Magnetization steps of spins 1 on a decagonal antiprism

All 20 sites have spin s = 1. H = Σ J Sᵢ·Sⱼ over 40 bonds:
J = 1 on the path 1–2–…–20, 1–10, 1–11, 1–12, 2–12, 2–13, 3–13, 3–14, 4–14, 4–15, 5–15, 5–16, 6–16, 6–17, 7–17, 7–18, 8–18, 8–19, 9–19, 9–20, 10–20, 11–20
Bound the lowest energy E(S) of each total spin. With M the total Sᶻ, which M are provably the ground state's in H − hM?

Bounds on E(S) are rounded outwards (lower ones down, upper ones up), and the largest ε is rounded up. Gaps come from the printed bounds.

The polarized state has E(20) = 40×1 = 40. A magnon Σ uᵢS⁻ᵢ lowers this by ε if εuᵢ = Σⱼ J sⱼ(uᵢ − uⱼ). Here Σⱼ J sⱼ is 4 on every site, which leads to ε(ε − 4)(ε − 5)⁴(ε − 6)²(ε² − 8ε + 11)²(ε⁴ − 14ε³ + 66ε² − 114ε + 41)² = 0. The largest ε is the top root of ε² − 8ε + 11, just under 6.2361 (2-fold). With each spin split into 2s spins 1/2, magnons are bosons whose hard cores and SᶻSᶻ repulsion (J > 0) only raise the energy, so E(20 − k) ≥ 40 − 6.2361k, and ε is the saturation field.

For S = 2, split H − 1.5M into solvable pieces and their symmetry images, whose minima add up to a lower bound. S(A) sums the spins on the sites A, and a ⊗ b → c gives the sizes of two spins and of their sum. M′ is a piece's own M:
  0.25 S₁·S(2,10) is least at 1 ⊗ 2 → 1: 0.25×(−3) = −0.75 [20 images]
  0.25 S(1,2,12)² − 0.5M′ is least at spin 0: 0.25×0 − 0.5×0 = 0 [20 images]
Bonds in several pieces get their full J: 0.5 + 2×0.25 = 1 on 1–2; 2×0.5 = 1 on 1–11 (and bonds equivalent by symmetry). The pieces' fields total 3×0.5 = 1.5 on every site. Subtract the squares' s(s+1) terms, 30. The sum is −20×0.75 − 30 = −45, so at M = S, E(S) ≥ −45 + 1.5S.

A moment bound minimizes ⟨H⟩ requiring only ⟨O†O⟩ ≥ 0 for spin polynomials O of a given degree (at degree 3, scalars and vectors on connected sites), and that S² acts as S(S+1) in the moments used. From degree 2 it also uses two facts about a sector's lowest state: ⟨[H, Sᵢ·Sⱼ×Sₖ]⟩ = 0, and ⟨[O, [H, O]]⟩ ≥ 0 for O = Σ c Sᵢ·Sⱼ. At S = 2 the sizes are 10 (<0.1 s), 540 (1 s) and 1964 (11 s) moments. Certified bounds on E(S), with the pieces retuned for each S:
S | multiplets | magnons ≥ | pieces ≥ | degree 1 ≥ | degree 2 ≥ | degree 3 ≥ | trial ≤
19 | 19 | 33.763 | 33.500 | 14.521 | 33.323 | 33.729 | 33.764
18 | 190 | 27.527 | 27.000 | 8.597 | 26.965 | 27.527 | 27.677
17 | 1310 | 21.291 | 20.500 | 2.984 | 20.928 | 21.581 | 21.843
16 | 6935 | 15.055 | 14.000 | −2.317 | 15.212 | 15.921 | 16.288
15 | 29,849 | 8.819 | 7.500 | −7.305 | 9.817 | 10.556 | 11.025
14 | 108,186 | 2.583 | 1.000 | −11.983 | 4.743 | 5.497 | 6.058
13 | 338,010 | −3.653 | −5.000 | −16.348 | −0.010 | 0.745 | 1.392
12 | 925,395 | −9.889 | −10.000 | −20.401 | −4.440 | −3.699 | −2.969
11 | 2,246,465 | −16.125 | −15.000 | −24.143 | −8.546 | −7.830 | −7.023
10 | 4,877,300 | −22.361 | −20.000 | −27.573 | −12.330 | −11.645 | −10.764
9 | 9,528,500 | −28.598 | −24.000 | −30.691 | −15.789 | −15.138 | −14.191
8 | 1.7×10⁷ | −34.834 | −28.000 | −33.497 | −18.924 | −18.305 | −17.301
7 | 2.7×10⁷ | −41.070 | −32.000 | −35.991 | −21.730 | −21.138 | −20.087
6 | 3.9×10⁷ | −47.306 | −35.000 | −38.174 | −24.203 | −23.631 | −22.546
5 | 5.1×10⁷ | −53.542 | −37.500 | −40.045 | −26.336 | −25.773 | −24.673
4 | 5.9×10⁷ | −59.778 | −39.000 | −41.604 | −28.119 | −27.554 | −26.449
3 | 6.1×10⁷ | −66.014 | −40.500 | −42.851 | −29.540 | −28.962 | −27.931
2 | 5.4×10⁷ | −72.250 | −42.000 | −43.786 | −30.594 | −29.990 | −29.118
1 | 3.7×10⁷ | −78.486 | −43.500 | −44.410 | −31.281 | −30.635 | −29.930
0 | 1.3×10⁷ | −84.722 | −45.000 | −44.722 | −31.605 | −30.908 | −30.436

Relative to the spectrum's width, about 40 + 30.436 = 70.436, the worst gaps to the trial energies are 77% for magnons (at S = 0), 21% for pieces (at S = 0), 27% for degree 1 (at S = 19), 2.4% for degree 2 (at S = 4) and 1.6% for degree 3 (at S = 4).

M = S is lowest wherever its trial energy − hS is below the lower bound − hS′ of every other spin S′. That proves no step below saturation.